Zero-point energy of ¹²¹Sb¹⁶O⁻ from local energies

The ³Σ⁻ state of ¹²¹Sb¹⁶O⁻, not rotating and with electron spin ignored, is modelled in cm⁻¹ on the whole line by

H = −3.449 d²/dx² + V, V = 37740y² − 700y³ + 2900y⁴, y = 1 − e⁻ˣ < 1.

Here x = 1.7(r − 1.89) for a bond length r in Å, and the reduced mass 14.126 u gives the kinetic coefficient K = 3.449. V was fitted to B3LYP/def2-TZVPPD energies from 1.69 to 2.21 Å (rms error 3 cm⁻¹ about its unrounded minimum) and made to keep a single well outside that range; the rounded numbers define H.

Enclose the lowest eigenvalue E₀, and test the spectroscopic formulas for ¹²¹Sb¹⁶O⁻ against it. All claims are about this model, not about experiment.

Bounds, including any figure marked "at least", are rounded outwards (lower ones down, upper ones up). Slacks and percentages come from the printed numbers.

Expanding, V = 37740(x² − 1.019x³ + 0.688x⁴ + …). Perturbation theory then gives levels Y₀₀ + ωₑ(v + ½) − ωₑxₑ(v + ½)², with ωₑ = 2√(3.449·37740) = 721.568458, ωₑxₑ = 3.149643 and Dunham's constant Y₀₀ = 0.107122.

A Morse curve D(y − η)² has levels (2v + 1)√(KD)(1 − η) − K(v + ½)². With D = 37722 and η = 4×10⁻⁵, V minus that curve is about −6.036×10⁻⁵ + 3.018y + 18y² − 700y³ + 2900y⁴, which is at least −0.054 (lowest at y = −0.029). So

E₀ ≥ √(3.449·37722)·0.99996 − 3.449/4 − 0.054 ≥ 359.76.

For A = d/dx + W(y), H = K A†A + U with U = V − KW² + K(1 − y)dW/dy, so E₀ ≥ min U. A linear W repeats the Morse comparison. A term wy² in W would cancel the −700y³ at w ≈ −0.970, and keeps U bounded below for |w| < √(2900/3.449) = 29.0. Take

W = −0.50926 + 104.65y − 0.97y²,
U ≈ 360.043 − 0.006491y − 28.86y² + 0.2194y³ + 2897y⁴.

U has minima 359.972 at y = −0.071 and 359.971 at y = 0.071, so E₀ ≥ 359.97. That removes 61% of the Morse bound's slack. It is still 0.13 under the best upper bound below, 360.1029946. In an uncertified grid solution the discarded K⟨A†A⟩ accounts for 0.00013 cm⁻¹, and the rest is the mean of U above the bound.

From above, take φ = exp(−104.19x − 104.7e⁻ˣ). Integrating by parts, 209.4⟨yⁿ⁺¹⟩ = (1.02 − n)⟨yⁿ⟩ + n⟨yⁿ⁻¹⟩, so ⟨y⟩ = 0.004871, ⟨y²⟩ = 0.00477601443, ⟨y³⟩ = 2.4172×10⁻⁵ and ⟨y⁴⟩ = 6.81957×10⁻⁵. The kinetic energy is 3.449·104.19/2, and

E₀ ≤ ⟨H⟩ ≈ 179.675655 + 180.246785 − 0.016920 + 0.197768, at most 360.10329.

The local energy Hφ/φ ≈ 360.213 + 7.222y − 68.25y² − 700y³ + 2900y⁴ has variance σ² = 0.61634. Also V ≥ 37800(y − 0.0002)² − 2, which puts E₁ above 1073. Temple's inequality, E₀ ≥ ⟨H⟩ − σ²/(E₁ − ⟨H⟩), then lowers ⟨H⟩ by 0.61634/(1073 − 360.10329) ≈ 0.000865, to E₀ ≥ 360.10242.

Now multiply φ by a polynomial F(y). Any positive ψ gives Barta's bound E₀ ≥ min Hψ/ψ, which is the factorization with W = −ψ′/ψ; a linear program chooses F for it. Temple's bound uses the F of lowest energy (Ritz's). Each slack is the distance below 360.1029946, relative to the anharmonic shift |E₀ − ωₑ/2| = 0.681.

degree ≤ | Barta | slack | Temple | slack | Ritz (upper) | time
0 | 357.83 | 334% | 360.10242 | 0.084% | 360.10329 | 200 ms
2 | 359.71 | 58% | 360.10248 | 0.076% | 360.10320 | 400 ms
4 | 359.98 | 18% | 360.1029928 | 0.00026% | 360.1029950 | 500 ms
6 | 360.1018 | 0.18% | 360.1029945 | 1.5×10⁻⁵% | 360.1029946 | 700 ms
8 | 360.102898 | 0.014% | 360.1029945 | 1.5×10⁻⁵% | 360.1029946 | 1.0 s

Barta's certificate for degree ≤ 4 is F = 1 − 0.00057y + 0.025y² + 0.35y³ + 0.12y⁴. Its local energy dips to 359.989 at y = −0.070 and 359.991 at y = 0.065, while φ has an rms width of 0.069 in y. Sturm's theorem shows that neither F nor (H − 359.98)(Fφ)/φ has a root with y ≤ 1.

Barta's bound passes Temple's for φ alone at degree 8. For ¹²¹Sb¹⁶O⁻ the best enclosure is 360.1029945 ≤ E₀ ≤ 360.1029946 cm⁻¹. Hence ωₑ/2 = 360.784 is too high by at least 0.68, ωₑ/2 − ωₑxₑ/4 = 359.997 is too low by at least 0.10 and ωₑ/2 − ωₑxₑ/4 + Y₀₀ = 360.103940 is too high by at least 0.00094.

Gaps and ratios use the printed bounds unless stated. Intermediate decimals and uncertified values are each rounded from full precision. The final lower bound is the table's at degree 6, and the worked certificates are lower rungs.